A sum of squares for free fermions on a graph of seven sites and nine bonds

The c are fermion operators, and n = c†c. There are N particles. Enclose the lowest eigenvalue E₀ of
  (a) H = −(c†₁c₂ + c†₁c₃ + c†₁c₄ + c†₂c₅ + c†₃c₆ + c†₄c₅ + c†₄c₆ + c†₅c₇ + c†₆c₇ + h.c.); N = 5
  (b) H = −2n₂ − 2n₃ + n₄ − 2n₇ − (c†₁c₂ + c†₁c₃ + 3c†₁c₄ + c†₂c₅ + c†₃c₆ + 3c†₄c₅ + 3c†₄c₆ + c†₅c₇ + c†₆c₇ + h.c.); N = 2

Bounds are rounded outwards (lower ones down, upper ones up). Unless stated otherwise, percentages come from the rounded numbers as printed.

(a) The aim is to write the energy as a constant plus squares A†A, whose means cannot be negative. H is unchanged by complex conjugation and the site permutations (1 5 6)(2 7 3) and (1 5)(3 7). Average the ground state over the group that these generate, and write ≃ between operators that then have equal means. Then H ≃ −12c†₁c₂ − 6c†₁c₄. Take
  A₁ = 3c₁ − 2c₂ − 3c₃ − 4c₄ + 3c₅ + 3c₆ − 2c₇
    A₁†A₁ = 9n₁ + 4n₂ + 9n₃ + 16n₄ + 9n₅ + 9n₆ + 4n₇ − (6c†₁c₂ + 9c†₁c₃ + 12c†₁c₄ − 9c†₁c₅ − 9c†₁c₆ + 6c†₁c₇ − 6c†₂c₃ − 8c†₂c₄ + 6c†₂c₅ + 6c†₂c₆ − 4c†₂c₇ − 12c†₃c₄ + 9c†₃c₅ + 9c†₃c₆ − 6c†₃c₇ + 12c†₄c₅ + 12c†₄c₆ − 8c†₄c₇ − 9c†₅c₆ + 6c†₅c₇ + 6c†₆c₇ + h.c.) ≃ 27n₁ + 17n₂ + 16n₄ − 84c†₁c₂ − 72c†₁c₄ + 54c†₁c₅ − 42c†₁c₇ + 32c†₂c₃ + 56c†₂c₄
  A₂ = 4c†₁ + 3c†₂ + 3c†₃ − c†₇
    A₂†A₂ = 35 − 16n₁ − 9n₂ − 9n₃ − n₇ − (12c†₁c₂ + 12c†₁c₃ − 4c†₁c₇ + 9c†₂c₃ − 3c†₂c₇ − 3c†₃c₇ + h.c.) ≃ 35 − 16n₁ − 19n₂ − 48c†₁c₂ + 8c†₁c₇ − 6c†₂c₃
  A₃ = 3c†₁ + 3c†₂ + 4c†₄ + 3c†₅
    A₃†A₃ = 43 − 9n₁ − 9n₂ − 16n₄ − 9n₅ − (9c†₁c₂ + 12c†₁c₄ + 9c†₁c₅ + 12c†₂c₄ + 9c†₂c₅ + 12c†₄c₅ + h.c.) ≃ 43 − 18n₁ − 9n₂ − 16n₄ − 36c†₁c₂ − 48c†₁c₄ − 18c†₁c₅ − 24c†₂c₄
  (Σn − 5) ≃ −5 + 3n₁ + 3n₂ + n₄, whose mean is 0
Let W = A₁†A₁ + 5A₂†A₂ + 3A₃†A₃ + 35(Σn − 5), and compare it with the energy term by term:
operator | coefficient in W | in 36H
c†₁c₂ | −84 + 5·(−48) + 3·(−36) = −432 | −432
c†₁c₄ | −72 + 3·(−48) = −216 | −216
n₁ | 27 + 5·(−16) + 3·(−18) + 35·3 = −2 | 0
c†₁c₅ | 54 + 3·(−18) = 0 | 0
c†₁c₇ | −42 + 5·8 = −2 | 0
n₂ | 17 + 5·(−19) + 3·(−9) + 35·3 = 0 | 0
c†₂c₃ | 32 + 5·(−6) = 2 | 0
c†₂c₄ | 56 + 3·(−24) = −16 | 0
n₄ | 16 + 3·(−16) + 35 = 3 | 0
1 | 5·35 + 3·43 + 35·(−5) = 129 | 0
So 36H ≃ W − 129 + 2n₁ − 3n₄ + 2c†₁c₇ − 2c†₂c₃ + 16c†₂c₄. As ⟨W⟩ ≥ 0 and products of n's have means in [0, 1] and the other terms in [−½, ½], E₀ ≥ (−129 − 3 − 1 − 1 − 8)/36 = −71/18 ≥ −3.9445.

For an upper bound, take the product (unnormalized; a ket lists its sites' occupations, and its own creation operators stand in the order of those sites):
  2|110⟩ − 2|101⟩ − 3|011⟩ on sites 1, 2 and 3, with ⟨c†₁c₂⟩ = ⟨c†₁c₃⟩ = 6/17
  |1110⟩ + |1101⟩ − |1011⟩ − |0111⟩ on sites 4, 5, 6 and 7, with ⟨c†₄c₅⟩ = ⟨c†₄c₆⟩ = ⟨c†₅c₇⟩ = ⟨c†₆c₇⟩ = 1/4
The blocks are created one after another. Between two of them, hopping has mean 0, and densities are independent. This gives −4·(6/17) − 8·(1/4) = −58/17 from the hopping. So ⟨H⟩ = −58/17 ≤ −3.4117.

Hence −3.9445 ≤ E₀ ≤ −3.4117, a gap of 16% of the energy that the trial state gains by hopping (3.412). Numerically (uncertified) E₀ ≈ −3.6458, so the lower bound has 56% of the slack. Of the unrounded lower bound's slack in the ground state, in shares rounded to add up, the squares in turn hold 7%, under 1%, 3%, and the leftover terms 90%.

(b) Average as before. Then H ≃ −6n₂ + n₄ − 12c†₁c₂ − 18c†₁c₄. Take
  A₁ = 9c₁ − 4c₂ − 2c₃ − 6c₄ + 3c₅
    A₁†A₁ = 81n₁ + 16n₂ + 4n₃ + 36n₄ + 9n₅ − (36c†₁c₂ + 18c†₁c₃ + 54c†₁c₄ − 27c†₁c₅ − 8c†₂c₃ − 24c†₂c₄ + 12c†₂c₅ − 12c†₃c₄ + 6c†₃c₅ + 18c†₄c₅ + h.c.) ≃ 90n₁ + 20n₂ + 36n₄ − 132c†₁c₂ − 144c†₁c₄ + 54c†₁c₅ − 12c†₁c₇ + 16c†₂c₃ + 72c†₂c₄
  A₂ = 5c₂ − 9c₄ + 12c₆
    A₂†A₂ = 25n₂ + 81n₄ + 144n₆ − (45c†₂c₄ − 60c†₂c₆ + 108c†₄c₆ + h.c.) ≃ 144n₁ + 25n₂ + 81n₄ − 216c†₁c₄ + 120c†₁c₇ − 90c†₂c₄
  A₃ = 3c†₁ + 2c†₂ + c†₃ + 4c†₄ + 3c†₅ + 3c†₆ + 2c†₇
    A₃†A₃ = 52 − 9n₁ − 4n₂ − n₃ − 16n₄ − 9n₅ − 9n₆ − 4n₇ − (6c†₁c₂ + 3c†₁c₃ + 12c†₁c₄ + 9c†₁c₅ + 9c†₁c₆ + 6c†₁c₇ + 2c†₂c₃ + 8c†₂c₄ + 6c†₂c₅ + 6c†₂c₆ + 4c†₂c₇ + 4c†₃c₄ + 3c†₃c₅ + 3c†₃c₆ + 2c†₃c₇ + 12c†₄c₅ + 12c†₄c₆ + 8c†₄c₇ + 9c†₅c₆ + 6c†₅c₇ + 6c†₆c₇ + h.c.) ≃ 52 − 27n₁ − 9n₂ − 16n₄ − 60c†₁c₂ − 72c†₁c₄ − 54c†₁c₅ − 30c†₁c₇ − 16c†₂c₃ − 40c†₂c₄
  (Σn − 2) ≃ −2 + 3n₁ + 3n₂ + n₄, whose mean is 0
Let W = 3A₁†A₁ + A₂†A₂ + 3A₃†A₃ − 115(Σn − 2):
operator | in W | in 48H
c†₁c₂ | 3·(−132) + 3·(−60) = −576 | −576
c†₁c₄ | 3·(−144) − 216 + 3·(−72) = −864 | −864
n₂ | 3·20 + 25 + 3·(−9) − 115·3 = −287 | −288
n₄ | 3·36 + 81 + 3·(−16) − 115 = 26 | 48
n₁ | 3·90 + 144 + 3·(−27) − 115·3 = −12 | 0
c†₁c₅ | 3·54 + 3·(−54) = 0 | 0
c†₂c₃ | 3·16 + 3·(−16) = 0 | 0
c†₂c₄ | 3·72 − 90 + 3·(−40) = 6 | 0
c†₁c₇ | 3·(−12) + 120 + 3·(−30) = −6 | 0
1 | 3·52 − 115·(−2) = 386 | 0
So 48H ≃ W − 386 + 12n₁ − n₂ + 22n₄ + 6c†₁c₇ − 6c†₂c₄. Thus E₀ ≥ (−386 − 1 − 3 − 3)/48 = −131/16 = −8.1875.

For an upper bound, fill the orthogonal orbitals (2, 0, 2, 2, 1, 2, 0) and (0, 2, −2, 1, 2, 0, 2). Then γᵢⱼ = ⟨c†ᵢcⱼ⟩ is the sum of vᵢvⱼ/|v|² over the orbitals v, so γ₁₁ = γ₂₂ = γ₆₆ = γ₇₇ = γ₁₃ = γ₁₄ = γ₂₅ = γ₃₆ = γ₄₅ = γ₄₆ = γ₅₇ = 4/17, γ₃₃ = 8/17, γ₄₄ = γ₅₅ = 5/17, γ₁₂ = γ₆₇ = 0. This gives −26·(4/17) = −104/17 from the hopping and −4·(4/17) − 2·(8/17) + 5/17 = −27/17 from the site terms. So ⟨H⟩ = −131/17 ≤ −7.7058.

Hence −8.1875 ≤ E₀ ≤ −7.7058, a gap of 7.9% of the energy that the trial state gains by hopping (6.118). Numerically E₀ ≈ −7.8118, so the lower bound has 78% of the slack. The squares hold 2%, 5%, 7%, and the leftover terms 86%.